Choosing moments to bound the energy of a seven-site cluster with 12 bonds in the Hubbard model

The seven sites have one orbital each, and the 12 bonds are 1–2–3–4–5–6, 1–3, 1–4, 1–6, 2–4, 2–6, 3–6 and 5–7. The Hamiltonian is H = −t Σ hᵢⱼ + U Σ nᵢ↑nᵢ↓, where hᵢⱼ = Σσ (c†ᵢσ cⱼσ + h.c.) hops along a bond. Here t = −1 and U = 12, so energies are in units of |t|.

E₀ is the lowest energy of this finite lattice model with eight electrons. Which of 10 families of constraints raise a lower bound on it most?

Bounds are rounded outwards (lower ones down, upper ones up), and in the table of candidates, shares between 1.5% and 2% are rounded down. Unless stated otherwise, gaps and percentages come from the printed numbers.

The one-electron levels are −2.385, −1 (twice), −0.580, 0, 1.132 and 3.833, so eight free electrons close a shell below a gap of 0.580, at a total of −9.93. With the interaction, the best determinant found, which breaks spin symmetry with |n↑ − n↓| up to 0.98, gives E₀ ≤ 8.71314, and a Lanczos vector of spin 0 over 1225 determinants gives E₀ ≤ 7.75919. Their difference, 0.95395, serves as the correlation energy.

A ground state makes the matrix ⟨A†B⟩ positive semidefinite for A, B in any list of operators, and has ⟨A†(Σnᵢ − 8)⟩ = 0, so the least ⟨H⟩ under these conditions is a lower bound. The first list has 1, cᵢσ, nᵢ, nᵢ↑nᵢ↓, cᵢ↑cᵢ↓, the spins Sᵢ and their adjoints. Averaging over spin rotations and the 12 permutations of the sites that preserve H leaves 62 unknown moments, and the bound is 2.67540. No state has the optimal moments found. They make site 5 empty, single and double with probabilities p₀ = 0.000, p₁ = 1.000 and p₂ = 0.000, for which Cauchy–Schwarz limits √(⟨h₄₅⟩² + ⟨h₅₆⟩² + ⟨h₅₇⟩²) to √(8p₁)(√p₀ + √p₂) = 0.00, yet they have √(0.595² + 0.595² + 1.716²) = 1.91.

At site 5 the equations of motion are
  [c₅↑, H] = c₄↑ + c₆↑ + c₇↑ + 12n₅↓c₅↑,
  [n₅↓c₅↑, H] = 12n₅↓c₅↑ + (n₅↓c₄↑ − S⁻₅c₄↓ + c†₄↓c₅↑c₅↓) + (n₅↓c₆↑ − S⁻₅c₆↓ + c†₆↓c₅↑c₅↓) + (n₅↓c₇↑ − S⁻₅c₇↓ + c†₇↓c₅↑c₅↓).
They suggest some of these 10 candidates, each taken together with adjoints, spin-rotated images and i ↔ j:
- Hubbard operators: nᵢ↓cᵢ↑ on the 7 sites
- hops: Σσ c†ᵢσ cⱼσ on the 12 bonds
- spin-flip hops: c†ᵢ↑cⱼ↓ on the 12 bonds
- spin-dressed electrons: Sᶻᵢcⱼ↑ + S⁻ᵢcⱼ↓ on the 12 bonds
- charge-dressed electrons: nᵢcⱼ↑ on the 12 bonds
- assisted hops: Σσ (nᵢ,−σ − ½)c†ᵢσ cⱼσ on the 12 bonds
- spin-dressed Hubbard operators: Sᶻᵢ(nⱼ↓ − ½)cⱼ↑ + S⁻ᵢ(nⱼ↑ − ½)cⱼ↓ on the 12 bonds
- distant spin dressings: Sᶻᵢcₖ↑ + S⁻ᵢcₖ↓ on the 6 pairs i, k two bonds apart
- distant hops: c†ᵢσ cₖσ′ on the 6 pairs i, k two bonds apart
- two-site density matrices: ρ ⪰ 0 on the 12 bonds

Each round tries every candidate left. The table gives the share of the remaining gap that it closes, and the best is kept. A row ends when its family is kept. We stop after six rounds. Figures for sets whose bounds aren't printed use unrounded values.

candidate | round 1 | round 2 | round 3 | round 4 | round 5 | round 6
Hubbard operators | 71%
hops | 30% | 1% | 1% | 5% | 8% | 15%
spin-flip hops | 1.9% | 0% | 1% | 1% | 0% | 0%
spin-dressed electrons | 0% | 71%
charge-dressed electrons | 22% | 25% | 25% | 24% | 34%
assisted hops | 45% | 20% | 1.7% | 9% | 17% | 20%
spin-dressed Hubbard operators | 0% | 27% | 42%
distant spin dressings | 0% | 36% | 37% | 50%
distant hops | 3% | 0% | 18% | 38% | 5% | 4%
two-site density matrices | 39% | 41% | 3% | 16% | 26% | 22%

round | added | moments | largest block | seconds for the kept set | E₀ ≥ | gap/correlation energy
1 | Hubbard operators | 84 | 10 | 0.05 | 6.29363 | 154%
2 | spin-dressed electrons | 162 | 21 | 0.1 | 7.33385 | 45%
3 | spin-dressed Hubbard operators | 260 | 32 | 0.1 | 7.51041 | 26%
4 | distant spin dressings | 362 | 39 | 0.3 | 7.63550 | 13%
5 | charge-dressed electrons | 523 | 50 | 0.5 | 7.67702 | 8.6%
6 | two-site density matrices | 523 | 50 | 0.5 | 7.69469 | 6.8%

The spin-dressed electrons work together with the Hubbard operators: they raise the bound by under 0.001 in round 1, but by 1.04022 in round 2. Once the Hubbard operators are in, the gain from assisted hops falls from 2.302 to 0.293. Leaving one family out of the final set multiplies its gap by 26 (Hubbard operators), 6.7 (spin-dressed electrons), 2.4 (spin-dressed Hubbard operators), 2.5 (distant spin dressings), 1.42 (charge-dressed electrons) and 1.27 (two-site density matrices).

Here are some uncertified moments of the optima found, beside the symmetry-averaged trial state's. Spin correlations are left out where the energy needn't fix them yet.

moment | round 1 | round 2 | round 6 | trial state
⟨n₁⟩ | 1.169 | 1.195 | 1.171 | 1.171
⟨n₄⟩ | 1.158 | 1.141 | 1.173 | 1.174
⟨n₅⟩ | 1.153 | 1.106 | 1.108 | 1.105
⟨n₇⟩ | 1.024 | 1.028 | 1.032 | 1.033
⟨n₁↑n₁↓⟩ | 0.191 | 0.211 | 0.189 | 0.189
⟨n₄↑n₄↓⟩ | 0.172 | 0.158 | 0.189 | 0.190
⟨n₅↑n₅↓⟩ | 0.162 | 0.123 | 0.125 | 0.122
⟨n₇↑n₇↓⟩ | 0.033 | 0.038 | 0.042 | 0.043
⟨h₁₂⟩ | −0.589 | −0.499 | −0.422 | −0.395
⟨h₁₄⟩ | −0.544 | −0.474 | −0.484 | −0.493
⟨h₄₅⟩ | −0.657 | −0.475 | −0.421 | −0.381
⟨h₅₇⟩ | −0.683 | −0.674 | −0.663 | −0.676
⟨S₁·S₂⟩ | – | −0.207 | −0.144 | −0.076
⟨S₁·S₄⟩ | – | −0.140 | −0.169 | −0.224
⟨S₄·S₅⟩ | – | −0.118 | −0.005 | 0.003
⟨S₅·S₇⟩ | – | −0.589 | −0.588 | −0.614

With the multipliers checked in interval arithmetic, the families kept give 7.69469 ≤ E₀ ≤ 7.75919. For other values of U, here is the bracket with the first list and Hubbard operators, and the share of it that one more family closes.

U | −8 | −2 | 1 | 2 | 4 | 8 | 16
E₀ ≤ | −35.437 | −15.385 | −7.512 | −5.331 | −2.054 | 3.153 | 12.112
E₀ ≥ | −36.293 | −15.661 | −7.690 | −5.969 | −3.110 | 1.755 | 10.664
hops | 0% | 0% | 1% | 2% | 3% | 3% | 0.5%
spin-flip hops | 0% | 1% | 0% | 0% | 0% | 0% | 0%
spin-dressed electrons | 14% | 41% | 82% | 67% | 67% | 71% | 70%
charge-dressed electrons | 54% | 57% | 50% | 24% | 19% | 23% | 27%
assisted hops | 22% | 1% | 15% | 4% | 6% | 14% | 25%
spin-dressed Hubbard operators | 8% | 17% | 17% | 10% | 13% | 20% | 34%
distant spin dressings | 8% | 31% | 56% | 28% | 24% | 32% | 37%
distant hops | 0% | 0% | 5% | 0% | 0% | 0% | 0%
two-site density matrices | 14% | 10% | 27% | 16% | 23% | 37% | 43%